A lower bound worked in full for H₂CSiCH₂ with its H1–C1–C2–H3 dihedral at 40°, (4e, 4o)

The model geometry is D2d, with these bond lengths in Å: each Si–C 1.70; C1–H1, C1–H2, C2–H3, C2–H4 1.09. Angles: C1–Si–C2 180°, H1–C1–Si 121°. Dihedral: H1–C1–C2–H3 −90°. From there the two halves turn rigidly about C1–C2, until the dihedral H1–C1–C2–H3 is 40°. H is the Coulomb Hamiltonian of 4 electrons in the 4 natural orbitals of a ¹A CASSCF/cc-pVDZ solution, with 13 inner orbitals (5 a, 4 b₁, 2 b₂, 2 b₃) kept full.

Orbitals (D2 labels; main atomic weights):
1 (b₃): π(Si–C); C 2p 54%, Si 3p 44%
2 (b₂): π(Si–C); C 2p 71%, Si 3p 25%
3 (b₃): π*(Si–C); Si 3p 53%, C 2p 46%
4 (b₂): π*(Si–C); Si 3p 63%, C 2p 28%

With E_pq = Σ_σ a†_pσ a_qσ, and leaving out the constant energy of the nuclei and inner orbitals, H = Σ h_pq E_pq + ½ Σ (pq|rs)(E_pq E_rs − δ_qr E_ps). The integrals below, rounded to whole millihartrees (mEh), define this finite model, whose lower bounds say nothing about the continuum. Those not related to them by permutation symmetry are zero.
h₁₁ = −1168, h₂₂ = −1116, h₃₃ = −896, h₄₄ = −944, h₁₃ = −7, h₂₄ = 8
(11|11) = 309, (22|22) = 310, (33|33) = 333, (44|44) = 327, (11|22) = 303, (11|33) = 315, (11|44) = 301, (22|33) = 310, (22|44) = 306, (33|44) = 313
(12|12) = 98, (13|13) = 63, (14|14) = 44, (23|23) = 67, (24|24) = 53, (34|34) = 64
(11|13) = −5, (11|24) = −15, (12|14) = −49, (12|23) = −67, (12|34) = 73, (13|22) = −25, (13|24) = 50, (13|33) = −11, (13|44) = −7, (14|23) = 53, (14|34) = −39, (22|24) = −22, (23|34) = −54, (24|33) = −22, (24|44) = 1

Enclose its lowest singlet energy E by a trial state and a certificate short enough to check.

Energy bounds are rounded outwards (lower ones down, upper ones up), and floors on eigenvalues and the certificate's constant are rounded down. Gaps come from the printed energies.

The determinant Φ with occupations |2200⟩ has E₀ = 2h₁₁ + 2h₂₂ + (11|11) + (22|22) + 4(11|22) − 2(12|12) = −2933. These orthogonal functions have its spin:
E₃₂²Φ/2, with coupling to Φ (23|23) = 67, lies −2h₂₂ + 2h₃₃ − (22|22) + (33|33) − 4(11|22) + 4(11|33) + 2(12|12) − 2(13|13) = 581 above it
E₃₁E₄₂Φ, with squared norm 4 and coupling to Φ 4(13|24) − 2(14|23) = 94
E₄₁²Φ/2, with coupling to Φ (14|14) = 44
E₃₁²Φ/2, with coupling to Φ (13|13) = 63
E₄₂²Φ/2, with coupling to Φ (24|24) = 53
On Φ and these, H − E₀ has the lower triangle [0; 67, 581; 94, −252, 2546; 44, 0, −252, 568; 63, 98, 54, 64, 658; 53, 64, 54, 98, 0, 461]. The coefficients 1, −0.11, −0.05, −0.08, −0.06, −0.07 give E ≤ −2933 − 24.5968/1.037 ≤ −2956.71. Full CI, which is numerically exact, gives E ≤ −2976.405, so the correlation energy E₀ − E is 43.405 mEh.

On 4 electrons, H is a sum over pairs of K = (h + h′)/3 + v, where h and h′ act on the pair's two electrons and v is their repulsion. A singlet has on average 3 singlet and 3 triplet pairs. Each costs at least K's lowest eigenvalue for its spin (the D condition). The normalized pair 11 has 2×(−1168)/3 + 309 = −469.7, and 12 has (−1168 − 1116)/3 + 303 ± 98. Here are K's blocks, as rounded lower triangles, each with a floor on its eigenvalues that was proved by exact elimination.
Singlet 11, 13, 22, 24, 33, 44: [−469.7; −10.4, −310.0; 98.0, −94.8, −434.0; −69.3, 126.0, −27.3, −327.7; 63.0, −18.9, 67.0, −76.4, −264.3; 44.0, −55.2, 53.0, 5.2, 64.0, −302.3] ≥ −582.8
Singlet 12, 14, 23, 34: [−360.3; −61.3, −359.0; −94.3, 123.0, −293.7; 103.0, −48.3, −73.3, −236.3] ≥ −455.7
Triplet 12, 14, 23, 34: [−556.3; 36.7, −447.0; −39.7, 23.0, −427.7; −3.0, 29.7, −34.7, −364.3] ≥ −582.9
Triplet 13, 24: [−436.0; 20.0, −433.7] ≥ −454.9
So E ≥ −3×582.8 − 3×582.9 = −3497.1, a gap of 1200% of the correlation energy.

Holes give the Q condition. The full shell has the Fock elements F₁₁ = −1168 + 309 + 2×303 − 98 + 2×315 − 63 + 2×301 − 44 = 774, F₂₂ = −1116 + 310 + 2×303 − 98 + 2×310 − 67 + 2×306 − 53 = 814, F₃₃ = −896 + 333 + 2×315 − 63 + 2×310 − 67 + 2×313 − 64 = 1119, F₄₄ = −944 + 327 + 2×301 − 44 + 2×306 − 53 + 2×313 − 64 = 1062, F₁₃ = 19 and F₂₄ = 16, and the energy tr(h + F) = −355. Its 4 holes have −F for h and the same repulsion, and form 3 singlet and 3 triplet pairs.
Singlet 11, 13, 22, 24, 33, 44: [−207.0; −16.0, −253.0; 98.0, −94.8, −232.7; −69.3, 126.0, −38.7, −266.3; 63.0, −24.5, 67.0, −76.4, −413.0; 44.0, −55.2, 53.0, −6.1, 64.0, −381.0] ≥ −494.9
Singlet 12, 14, 23, 34: [−128.3; −69.3, −267.0; −98.3, 123.0, −267.3; 103.0, −52.3, −81.3, −350.0] ≥ −411.4
Triplet 12, 14, 23, 34: [−324.3; 28.7, −355.0; −35.7, 23.0, −401.3; −3.0, 25.7, −26.7, −478.0] ≥ −496.4
Triplet 13, 24: [−379.0; 20.0, −372.3] ≥ −396.0
So E ≥ −355 − 3×494.9 − 3×496.4 = −3328.9, a gap of 812%.

Subtracting squares first does better. Let γ_pq = ⟨E_pq⟩ and Γ_pq,rs = Σ_στ ⟨a†_pσ a†_qτ a_sτ a_rσ⟩ = Γ_qp,sr = Γ_rs,pq in a real state, so that ⟨H⟩ = Σ h_pq γ_pq + ½ Σ (pr|qs) Γ_pq,rs. ‖B‖² is ⟨B†B⟩ summed over any spin components, P†_pq = a†_p↑a†_q↓ + a†_q↑a†_p↓ (one term if p = q), and σ_pq = a†_p σ a_q with Pauli's matrices.
s₁ = ‖P†₁₂ − 0.52P†₁₄ − 0.51P†₂₃ + 0.23P†₃₄‖² = 3.1668 − 1.2704γ₁₁ − 1.2601γ₂₂ − 0.313γ₃₃ − 0.3233γ₄₄ + 1.2592γ₁₃ + 1.2746γ₂₄ + Γ₁₂,₁₂ + Γ₁₂,₂₁ + 0.2704Γ₁₄,₁₄ + 0.2704Γ₁₄,₄₁ + 0.2601Γ₂₃,₂₃ + 0.2601Γ₂₃,₃₂ + 0.0529Γ₃₄,₃₄ + 0.0529Γ₃₄,₄₃ − 1.04Γ₁₂,₁₄ − 1.02Γ₁₂,₂₃ − 1.02Γ₁₂,₃₂ + 0.46Γ₁₂,₃₄ − 1.04Γ₁₂,₄₁ + 0.46Γ₁₂,₄₃ + 0.5304Γ₁₄,₂₃ + 0.5304Γ₁₄,₃₂ − 0.2392Γ₁₄,₃₄ − 0.2392Γ₁₄,₄₃ − 0.2346Γ₂₃,₃₄ − 0.2346Γ₂₃,₄₃
s₂ = ‖P†₁₁ + 0.98P†₂₂ + 0.26P†₃₃ + 0.19P†₄₄‖² = 2.0641 − γ₁₁ − 0.9604γ₂₂ − 0.0676γ₃₃ − 0.0361γ₄₄ + 0.5Γ₁₁,₁₁ + 0.4802Γ₂₂,₂₂ + 0.0338Γ₃₃,₃₃ + 0.01805Γ₄₄,₄₄ + 0.98Γ₁₁,₂₂ + 0.26Γ₁₁,₃₃ + 0.19Γ₁₁,₄₄ + 0.2548Γ₂₂,₃₃ + 0.1862Γ₂₂,₄₄ + 0.0494Γ₃₃,₄₄
s₃ = ‖P†₁₃ − 0.84P†₂₂ + 0.63P†₂₄ − 0.1P†₄₄‖² = 3.5094 − γ₁₁ − 1.1025γ₂₂ − γ₃₃ − 0.4069γ₄₄ + 1.1844γ₂₄ + Γ₁₃,₁₃ + Γ₁₃,₃₁ + 0.3528Γ₂₂,₂₂ + 0.3969Γ₂₄,₂₄ + 0.3969Γ₂₄,₄₂ + 0.005Γ₄₄,₄₄ − 1.68Γ₁₃,₂₂ + 1.26Γ₁₃,₂₄ + 1.26Γ₁₃,₄₂ − 0.2Γ₁₃,₄₄ − 1.0584Γ₂₂,₂₄ + 0.084Γ₂₂,₄₄ − 0.126Γ₂₄,₄₄
s₄ = ‖P†₁₁ − 0.94P†₂₄ − 0.9P†₁₃ + 0.18P†₃₃‖² = 4.4196 − 1.81γ₁₁ − 0.8836γ₂₂ − 0.8424γ₃₃ − 0.8836γ₄₄ + 2.124γ₁₃ + 0.5Γ₁₁,₁₁ + 0.81Γ₁₃,₁₃ + 0.81Γ₁₃,₃₁ + 0.8836Γ₂₄,₂₄ + 0.8836Γ₂₄,₄₂ + 0.0162Γ₃₃,₃₃ − 1.8Γ₁₁,₁₃ − 1.88Γ₁₁,₂₄ + 0.18Γ₁₁,₃₃ + 1.692Γ₁₃,₂₄ − 0.324Γ₁₃,₃₃ + 1.692Γ₁₃,₄₂ − 0.3384Γ₂₄,₃₃
s₅ = ‖E₂₃ − 0.5E₂₁ + 0.16E₃₂ + 0.16E₄₁‖² = 0.2756γ₁₁ + 0.0256γ₂₂ + γ₃₃ − γ₁₃ + 0.25Γ₁₂,₂₁ + 0.0256Γ₁₄,₄₁ + 1.0256Γ₂₃,₃₂ − Γ₁₂,₂₃ − 0.16Γ₁₂,₄₁ + 0.32Γ₁₂,₄₃ − 0.16Γ₁₃,₂₂ + 0.0512Γ₁₃,₄₂ + 0.32Γ₂₂,₃₃
s₆ = ‖P†₁₄ + 0.74P†₁₂ + 0.48P†₂₃ + 0.11P†₃₄‖² = 3.5802 − 1.5476γ₁₁ − 0.778γ₂₂ − 0.2425γ₃₃ − 1.0121γ₄₄ − 0.9304γ₁₃ − 1.5856γ₂₄ + 0.5476Γ₁₂,₁₂ + 0.5476Γ₁₂,₂₁ + Γ₁₄,₁₄ + Γ₁₄,₄₁ + 0.2304Γ₂₃,₂₃ + 0.2304Γ₂₃,₃₂ + 0.0121Γ₃₄,₃₄ + 0.0121Γ₃₄,₄₃ + 1.48Γ₁₂,₁₄ + 0.7104Γ₁₂,₂₃ + 0.7104Γ₁₂,₃₂ + 0.1628Γ₁₂,₃₄ + 1.48Γ₁₂,₄₁ + 0.1628Γ₁₂,₄₃ + 0.96Γ₁₄,₂₃ + 0.96Γ₁₄,₃₂ + 0.22Γ₁₄,₃₄ + 0.22Γ₁₄,₄₃ + 0.1056Γ₂₃,₃₄ + 0.1056Γ₂₃,₄₃
s₇ = ‖σ₃₄ + 0.87σ₄₃ + 0.63σ₁₂ + 0.56σ₂₁‖² = 0.9408γ₁₁ + 1.1907γ₂₂ + 2.2707γ₃₃ + 3γ₄₄ − 1.421Γ₁₂,₁₂ − 0.7105Γ₁₂,₂₁ − 3.5138Γ₃₄,₃₄ − 1.7569Γ₃₄,₄₃ − 2.1168Γ₁₁,₂₂ − 2.2162Γ₁₃,₂₄ − 4.4324Γ₁₃,₄₂ − 2.2344Γ₁₄,₂₃ − 4.4688Γ₁₄,₃₂ − 5.22Γ₃₃,₄₄
s₈ = ‖P†₂₄ − 0.87P†₁₁ − 0.82P†₂₂ − 0.24P†₃₃‖² = 3.4869 − 0.7569γ₁₁ − 1.6724γ₂₂ − 0.0576γ₃₃ − γ₄₄ + 1.64γ₂₄ + 0.37845Γ₁₁,₁₁ + 0.3362Γ₂₂,₂₂ + Γ₂₄,₂₄ + Γ₂₄,₄₂ + 0.0288Γ₃₃,₃₃ + 0.7134Γ₁₁,₂₂ − 1.74Γ₁₁,₂₄ + 0.2088Γ₁₁,₃₃ − 1.64Γ₂₂,₂₄ + 0.1968Γ₂₂,₃₃ − 0.48Γ₂₄,₃₃

In ⟨H⟩ − 118.1s₁ − 108.5s₂ − 68s₃ − 33s₄ − 19s₅ − 24.8s₆ − 10.7s₇ − 12s₈, these coefficients change:
constant: −3.1668×118.1 − 2.0641×108.5 − 3.5094×68 − 4.4196×33 − 3.5802×24.8 − 3.4869×12 ≥ −1113.08
γ₁₁: −1168 + 1.2704×118.1 + 108.5 + 68 + 1.81×33 − 0.2756×19 + 1.5476×24.8 − 0.9408×10.7 + 0.7569×12 ≈ −749.58
γ₂₂: −1116 + 1.2601×118.1 + 0.9604×108.5 + 1.1025×68 + 0.8836×33 − 0.0256×19 + 0.778×24.8 − 1.1907×10.7 + 1.6724×12 ≈ −732.71
γ₃₃: −896 + 0.313×118.1 + 0.0676×108.5 + 68 + 0.8424×33 − 19 + 0.2425×24.8 − 2.2707×10.7 + 0.0576×12 ≈ −792.49
γ₄₄: −944 + 0.3233×118.1 + 0.0361×108.5 + 0.4069×68 + 0.8836×33 + 1.0121×24.8 − 3×10.7 + 12 ≈ −840.07
γ₁₃: −14 − 1.2592×118.1 − 2.124×33 + 19 + 0.9304×24.8 ≈ −190.73
γ₂₄: 16 − 1.2746×118.1 − 1.1844×68 + 1.5856×24.8 − 1.64×12 ≈ −195.43
Γ₁₁,₁₁: 154.5 − 0.5×108.5 − 0.5×33 − 0.37845×12 ≈ 79.21
Γ₁₂,₁₂: 303 − 118.1 − 0.5476×24.8 + 1.421×10.7 ≈ 186.52
Γ₁₂,₂₁: 98 − 118.1 − 0.25×19 − 0.5476×24.8 + 0.7105×10.7 ≈ −30.83
Γ₁₃,₁₃: 315 − 68 − 0.81×33 = 220.27
Γ₁₃,₃₁: 63 − 68 − 0.81×33 = −31.73
Γ₁₄,₁₄: 301 − 0.2704×118.1 − 24.8 ≈ 244.27
Γ₁₄,₄₁: 44 − 0.2704×118.1 − 0.0256×19 − 24.8 ≈ −13.22
Γ₂₂,₂₂: 155 − 0.4802×108.5 − 0.3528×68 − 0.3362×12 ≈ 74.87
Γ₂₃,₂₃: 310 − 0.2601×118.1 − 0.2304×24.8 ≈ 273.57
Γ₂₃,₃₂: 67 − 0.2601×118.1 − 1.0256×19 − 0.2304×24.8 ≈ 11.08
Γ₂₄,₂₄: 306 − 0.3969×68 − 0.8836×33 − 12 ≈ 237.85
Γ₂₄,₄₂: 53 − 0.3969×68 − 0.8836×33 − 12 ≈ −15.15
Γ₃₃,₃₃: 166.5 − 0.0338×108.5 − 0.0162×33 − 0.0288×12 ≈ 161.95
Γ₃₄,₃₄: 313 − 0.0529×118.1 − 0.0121×24.8 + 3.5138×10.7 ≈ 344.05
Γ₃₄,₄₃: 64 − 0.0529×118.1 − 0.0121×24.8 + 1.7569×10.7 ≈ 76.25
Γ₄₄,₄₄: 163.5 − 0.01805×108.5 − 0.005×68 ≈ 161.2
Γ₁₁,₁₃: −10 + 1.8×33 = 49.4
Γ₁₁,₂₂: 98 − 0.98×108.5 + 2.1168×10.7 − 0.7134×12 ≈ 5.76
Γ₁₁,₂₄: −98 + 1.88×33 + 1.74×12 = −15.08
Γ₁₁,₃₃: 63 − 0.26×108.5 − 0.18×33 − 0.2088×12 ≈ 26.34
Γ₁₁,₄₄: 44 − 0.19×108.5 ≈ 23.39
Γ₁₂,₁₄: −30 + 1.04×118.1 − 1.48×24.8 = 56.12
Γ₁₂,₂₃: −134 + 1.02×118.1 + 19 − 0.7104×24.8 ≈ −12.16
Γ₁₂,₃₂: −50 + 1.02×118.1 − 0.7104×24.8 ≈ 52.84
Γ₁₂,₃₄: 100 − 0.46×118.1 − 0.1628×24.8 ≈ 41.64
Γ₁₂,₄₁: −98 + 1.04×118.1 + 0.16×19 − 1.48×24.8 = −8.84
Γ₁₂,₄₃: 106 − 0.46×118.1 − 0.32×19 − 0.1628×24.8 ≈ 41.56
Γ₁₃,₂₂: −134 + 1.68×68 + 0.16×19 = −16.72
Γ₁₃,₂₄: 146 − 1.26×68 − 1.692×33 + 2.2162×10.7 ≈ 28.2
Γ₁₃,₃₃: −22 + 0.324×33 ≈ −11.31
Γ₁₃,₄₂: 106 − 1.26×68 − 1.692×33 − 0.0512×19 + 4.4324×10.7 ≈ 10.94
Γ₁₃,₄₄: −78 + 0.2×68 = −64.4
Γ₁₄,₂₃: 146 − 0.5304×118.1 − 0.96×24.8 + 2.2344×10.7 ≈ 83.46
Γ₁₄,₃₂: 100 − 0.5304×118.1 − 0.96×24.8 + 4.4688×10.7 ≈ 61.37
Γ₁₄,₃₄: −14 + 0.2392×118.1 − 0.22×24.8 ≈ 8.79
Γ₁₄,₄₃: −78 + 0.2392×118.1 − 0.22×24.8 ≈ −55.21
Γ₂₂,₂₄: −44 + 1.0584×68 + 1.64×12 ≈ 47.65
Γ₂₂,₃₃: 67 − 0.2548×108.5 − 0.32×19 − 0.1968×12 ≈ 30.91
Γ₂₂,₄₄: 53 − 0.1862×108.5 − 0.084×68 ≈ 27.09
Γ₂₃,₃₄: −108 + 0.2346×118.1 − 0.1056×24.8 ≈ −82.91
Γ₂₃,₄₃: −44 + 0.2346×118.1 − 0.1056×24.8 ≈ −18.91
Γ₂₄,₃₃: −108 + 0.3384×33 + 0.48×12 ≈ −91.07
Γ₂₄,₄₄: 2 + 0.126×68 ≈ 10.57
Γ₃₃,₄₄: 64 − 0.0494×108.5 + 5.22×10.7 ≈ 114.49
Sharing each, unrounded, among its equal moments gives new integrals, and a new K.
Singlet 11, 13, 22, 24, 33, 44: [−341.30; −10.02, −325.48; 5.76, −11.82, −338.73; −10.66, 19.57, −12.37, −301.56; 26.34, −52.95, 30.91, −64.40, −204.42; 23.39, −45.54, 27.09, −38.59, 114.49, −237.65] ≥ −346.59
Singlet 12, 14, 23, 34: [−338.40; −8.93, −298.84; −11.44, 72.41, −223.75; 41.60, −54.99, −83.48, −123.89] ≥ −346.58
Triplet 12, 14, 23, 34: [−276.74; −0.09, −272.40; −0.71, 11.05, −245.92; 0.04, 0.21, 0.57, −276.39] ≥ −276.83
Triplet 13, 24: [−262.02; 8.63, −271.26] ≥ −276.44
So E ≥ −1113.08 − 3×346.59 − 3×276.83 = −2983.34, a gap of 16%, and with the short trial state −2983.34 ≤ E ≤ −2956.71.

What each square buys, with the weights optimized afresh each time:
square | E ≥ with those up to it | E ≥ with all but it
s₁ | −3222 | −3225
s₂ | −3111.4 | −3102.7
s₃ | −3064.5 | −3050.8
s₄ | −3026.8 | −3023.9
s₅ | −3018.0 | −2997.3
s₆ | −3006.5 | −3014.4
s₇ | −2994.6 | −3002.7
s₈ | −2983.1 | −2994.6

A semidefinite program over all squares of aa, a†a† and a†a (DQG) certifies −2977.160 (a gap of 1.7%, in 0.03 s). Adding T1 and T2′, the sums of two squares of cubic operators whose three-electron terms cancel, gives −2976.406 (exact but for rounding).